Sums of squares for the gap of a 4-state chain with a matrix-product ground state

On an infinite chain with the states |0⟩, |1⟩, |2⟩, |3⟩, Ω has amplitudes ⋯A(s₁)A(s₂)⋯, where
A(0) = [[1,0], [−1,−1]]
A(1) = [[1,1], [−1,1]]
A(2) = [[1,−1], [1,−1]]
A(3) = [[0,1], [1,1]]
In H = Σhᵢ, each h projects 2 adjacent sites on the kernel of their density matrix in Ω. Bound the bulk gap Δ.

All bounds are rounded outwards (lower ones down, upper ones up). The percentage width comes from the printed bounds, as does the percentage after “at least”, which is rounded down.

The entries of A(s₁)A(s₂) give the 2-site states that occur in Ω:
(1,1): |00⟩ + |01⟩ + |02⟩ + 2|12⟩ + |13⟩ + 2|20⟩ + 2|21⟩ − |23⟩ − |30⟩ − |31⟩ + |32⟩ + |33⟩
(1,2): |01⟩ − |02⟩ + |03⟩ − |10⟩ + 2|11⟩ − 2|12⟩ + 2|13⟩ + |20⟩ − |30⟩ + |31⟩ − |32⟩ + |33⟩
(2,1): −2|02⟩ − |03⟩ − 2|10⟩ − 2|11⟩ + |13⟩ + 2|20⟩ + 2|21⟩ − |23⟩ + 2|32⟩ + |33⟩
(2,2): |00⟩ − 2|01⟩ + 2|02⟩ − 2|03⟩ − |10⟩ + |20⟩ − |30⟩ + 2|31⟩ − 2|32⟩ + 2|33⟩
They span 4 of 16 dimensions. Products of length 1 span all 2×2 matrices and 2 sites have exactly 4 zero-energy states. So on any longer stretch those differ only by their end indices, and Ω is the infinite chain's only one. The range of h, split into the parts P that it does not mix, is the orthogonal complement, spanned by these vectors:
P₁: |22⟩
P₂: |01⟩ − |03⟩ + |23⟩; |01⟩ − |11⟩ − |32⟩; |02⟩ − |12⟩ + |32⟩; |00⟩ + |03⟩ − |10⟩ − |13⟩; |01⟩ − |03⟩ − |21⟩ − |23⟩; |01⟩ − |13⟩ − |23⟩ + |31⟩; |10⟩ − |12⟩ − |13⟩ + |20⟩ − |23⟩; |10⟩ + |20⟩ − |21⟩ + |31⟩ + |32⟩; |20⟩ − |23⟩ + |30⟩ − |32⟩ − |33⟩; |01⟩ − |13⟩ + |20⟩ − |21⟩ + |30⟩ + |33⟩; |00⟩ + |10⟩ + |13⟩ − |20⟩ + |30⟩ + |31⟩ + |32⟩ + |33⟩

The transfer map E(X) = ΣA(s)XA(s)ᵀ is [[3,0,0,3], [−1,−1,−1,3], [−1,−1,−1,3], [4,0,0,4]] on X₁₁,X₁₂,X₂₁,X₂₂. From (x + 2)x²(x − 7) = 0 its top eigenvalue is λ = 7, with left eigenvector L = diag(1, 1) and right R = [[3,1], [1,4]]. The next in modulus is −2, so the correlation length is 0.798.

One site has density matrix [[12,3,3,−8], [3,14,−6,6], [3,−6,10,−4], [−8,6,−4,13]]/49. A single mode Σₓe^(ikx)(Oₓ − ⟨O⟩)Ω is orthogonal to Ω, so Δ is at most its energy f/S, where f and S are the Fourier sums over all x of ⟨O₀†HOₓ⟩ and of the connected Cₓ = ⟨O₀†Oₓ⟩. The 9 best distinct bounds from the |s⟩⟨t|, with k the best multiple of π/2 or π/3 for each O:
O | ⟨O⟩ | C₀, C₁, C₂ | f | k | S | Δ ≤
|0⟩⟨0| | 12/49 | 444/2401, −95/2401, 40/2401 | 0.243 − 0.0114 cos k | π | 746/2401 | 0.819
|0⟩⟨3| | −8/49 | 573/2401, −36/2401, 19/2401 | 0.3213 − 0.01615 cos k | π | 0.2908 | 1.17
|1⟩⟨0| | 3/49 | 579/2401, 40/2401, 1/2401 | 0.254 + 0.0264 cos k | 0 | 0.275 | 1.02
|1⟩⟨2| | −6/49 | 454/2401, 20/2401, −4/2401 | 0.239 + 0.0351 cos k | 2π/3 | 818/4459 | 1.21
|1⟩⟨3| | 6/49 | 601/2401, 6/2401, −20/2401 | 0.277 + 0.0218 cos k | 2π/3 | 0.261 | 1.02
|2⟩⟨2| | 10/49 | 390/2401, −100/2401, 40/2401 | 0.1764 − 0.02631 cos k | π | 702/2401 | 0.694
|2⟩⟨3| | −4/49 | 621/2401, −58/2401, 8/2401 | 0.369 − 0.0238 cos k | π | 0.316 | 1.25
|3⟩⟨0| | −8/49 | 524/2401, −36/2401, 19/2401 | 0.314 − 0.0228 cos k | π | 0.270 | 1.25
|3⟩⟨1| | 6/49 | 650/2401, 6/2401, −20/2401 | 0.382 + 0.0338 cos k | 2π/3 | 0.282 | 1.30
Optimizing a plane wave of one tensor B that replaces the A's on 1, 2, 3, 4 sites (12, 48, 192, 768 parameters, 3 s) gives Δ ≤ 0.1830, 0.17909, 0.17903, 0.17903 at k = π.

Lower bounds. Let εₘ be the least nonzero level of m consecutive terms with open ends. Terms more than 1 apart commute, so their products are ≥ 0, and ‖h‖ ≤ 1. Squaring the block and adding its translates, as Knabe did, then gives Δ ≥ (mεₘ − 1)/(m − 1), which no length below makes positive. More flexibly, a semidefinite program makes Σᵢⱼhᵢhⱼ/(m − |i − j|) − γΣhᵢ/m + Y⊗1 − 1⊗Y ≥ 0 on the block, where Y acts on the excited states of m − 1 terms, within each class of strings that they connect. Over all translates Y cancels and only distant products are missing, so H² ≥ γH and Δ ≥ γ.
m | largest matrix | εₘ ≥ | unknowns in Y | γ | seconds
2 | 63 | 0.2617 | 67 | 0.0987 | 0.05
3 | 255 | 0.2343 | 1771 | 0.17821 | 3

What mattered at m = 3. Each version of that inequality is limited by a worst block state (uncertified), whose products at distance 0, 1, … add up to about the best γ, in units of its energy. With Y = 0 it has 25, 51, 24% of its energy on successive terms, whereas Y forces equal shares.
version | % of its energy in the leading parts of h | products by distance | γ
Y = 0 | P₂: 93, P₁: 7 | 1.000, −1.152, 0.018 | none
no products beyond distance 1 | P₂: 98, P₁: 2 | 1.000, −0.863 | 0.137
full | P₂: 97, P₁: 3 | 1.000, −0.839, 0.017 | 0.17821
The best trial state puts 3, 97% of its energy in P₁, P₂.

So 0.17821 ≤ Δ ≤ 0.17903, a width of 0.46% of the upper bound. The level ε₃ exceeds Δ by at least 30%. A ring of 7 sites has gap 0.197 (uncertified), but these bounds are for the infinite chain.